How a Zeeman field on C6 polarizes the rest of CH₂CHCHCHCHCHCHO

C₇H₈O is the planar all-trans zigzag CH₂–CH–CH–CH–CH–CH–CH–O, numbered 1 to 8 in that order. Its chain bonds lie in the yz plane at ±30° to +y, with the even atoms towards +z, and all its angles are 120°. It has C1–C2 = 1.35, C2–C3 = 1.45, C3–C4 = 1.36, C4–C5 = 1.45, C5–C6 = 1.36, C6–C7 = 1.47, C7–O8 = 1.22 and C–H = 1.09 Å. Ĥ is the Coulomb Hamiltonian of 8 π electrons (50 more are frozen) in 8 orbitals: π₁² π₂² π₃² π₄² of Hartree–Fock (RHF) in cc-pVDZ, and the 4 virtual π combinations closest to the STO-3G space. Its rounded integrals define a finite-basis problem, not the continuum one. Energies are in Eh, with totals counted from E(RHF) = −344.563 Eh. The Fock levels are π₁ −0.529 (44% on O8), π₂ −0.477 (27% on C3), π₃ −0.404, π₄ −0.303, π₅ 0.129 (20% on C3), π₆ 0.242 (23% on C7), π₇ 0.342 and π₈ 0.404. Percentages are uncertified weights of orbitals on atoms and, below, of vectors in excitations i → a of the RHF determinant (only the largest are listed).

ψ is the lowest of 1764 ¹A′ states (in Cs), with energy E₀. Let O_b be the π spin S_z on atom b, in Löwdin-orthogonalized projections of the valence STO-3G functions. Adding −εO_a to Ĥ, where a is C6, changes ⟨O_b⟩ by εR_b to first order. Bound R_b, first when b is C2. Bounds are rounded outwards. Widths are taken from the printed bounds; other table entries, intermediate steps and diagnostics use unrounded values.

As an exception, the self-response's ratio to the uncoupled one comes from the printed numbers. Its range is rounded outwards.

R_b = 2⟨f|K⁻¹|g⟩, where K = Ĥ − E₀, and f and g are O_aψ and O_bψ, both triplets. An untimed diagonalization, then verified, supplies ψ and the gap in K ⪰ Δ for each symmetry in which f has a part:
symmetry | states | lowest state | Δ | f consists of | ‖f‖ | ‖g‖ | ⟨f, g⟩
³A′ | 2352 | 67% π₄ → π₅ | 0.143 | 14% π₄ → π₅ and 11% π₃ → π₅ | 0.4056 | 0.4052 | 0.0035

For any x and y, with residuals r = f − Kx and s = g − Ky, J = ⟨f, y⟩ + ⟨x, s⟩ is off by ⟨r|K⁻¹|s⟩. As ‖2K⁻¹ − 1/Δ‖ ≤ 1/Δ, R_b lies in 2J + (⟨r, s⟩ ± ‖r‖‖s‖)/Δ (Barnsley–Robinson). With x = y = 0 this is (0.003527 ± 0.4056×0.4052)/0.143 ≈ [−1.13, 1.18]. Taking x = f/ω, with f's mean excitation energy ω = 0.261, and y likewise, gives 0.0531 + (0.002912 ± 0.2092×0.1799)/0.143 ≈ [−0.19, 0.34]. Later rows make J stationary in larger spaces: the span of O_cψ over all atoms c, or excitations of the determinant. Widths are relative to the uncertified R_b = 0.108.
x and y | dimension | ms | 2J | centre shift | ± | R_b | relative width | R_a
x = y = 0 | 0 | 53 | 0 | 0.025 | 1.149 | [−1.13, 1.18] | 2140% | [0.00, 2.31]
x ∝ f, y ∝ g | 1 | 59 | 0.053 | 0.02 | 0.263 | [−0.19, 0.34] | 491% | [1.26, 1.88]
span of all O_cψ | 7 | 66 | 0.1088 | −0.0013 | 0.0292 | [0.078, 0.137] | 55% | [1.518, 1.603]
singles | 16 | 110 | 0.05 | 0.113 | 1.34 | [−1.18, 1.51] | 2490% | [0.94, 3.80]
up to doubles | 172 | 160 | 0.045 | 0.117 | 1.352 | [−1.19, 1.52] | 2510% | [1.00, 3.89]
up to triples | 748 | 170 | 0.103 | 0.029 | 0.244 | [−0.12, 0.38] | 463% | [1.48, 2.05]
up to quadruples | 1604 | 340 | 0.103 | 0.031 | 0.203 | [−0.07, 0.34] | 380% | [1.50, 1.94]
up to quintuples | 2180 | 590 | 0.1079 | 0.0007 | 0.0065 | [0.102, 0.116] | 13% | [1.536, 1.553]

The 7 vectors made from the correlated ψ give an interval 46 times narrower than the 172 excitations of the determinant.

For all atoms, beside the uncertified sum over uncoupled RHF orbitals:
b | bonds from C6 | ⟨f, g⟩ | uncoupled | x ∝ f, y ∝ g | span of all O_cψ | up to quintuples | first of all the trial spaces to fix the sign
C6 | 0 | 0.1645 | 0.381 | [1.26, 1.88] | [1.518, 1.603] | [1.536, 1.553] | x ∝ f, y ∝ g
C5 | 1 | −0.1379 | −0.294 | [−1.63, −1.05] | [−1.420, −1.330] | [−1.370, −1.354] | x ∝ f, y ∝ g
C7 | 1 | −0.0183 | −0.021 | [−0.42, 0.04] | [−0.188, −0.111] | [−0.154, −0.142] | span of all O_cψ
C4 | 2 | 0.0115 | 0.009 | [−0.03, 0.57] | [0.280, 0.369] | [0.317, 0.333] | span of all O_cψ
O8 | 2 | 0.0083 | 0.006 | [0.08, 0.39] | [0.208, 0.275] | [0.235, 0.248] | x ∝ f, y ∝ g
C3 | 3 | −0.0236 | −0.063 | [−0.73, −0.11] | [−0.543, −0.452] | [−0.506, −0.489] | x ∝ f, y ∝ g
C2 | 4 | 0.0035 | 0.001 | [−0.19, 0.34] | [0.078, 0.137] | [0.102, 0.116] | span of all O_cψ
C1 | 5 | −0.0080 | −0.020 | [−0.34, 0.00] | [−0.241, −0.182] | [−0.220, −0.204] | span of all O_cψ

The signs provably alternate with the number of bonds. By the best bounds on R_a, the self-response is 4.03 to 4.08 times the uncoupled one.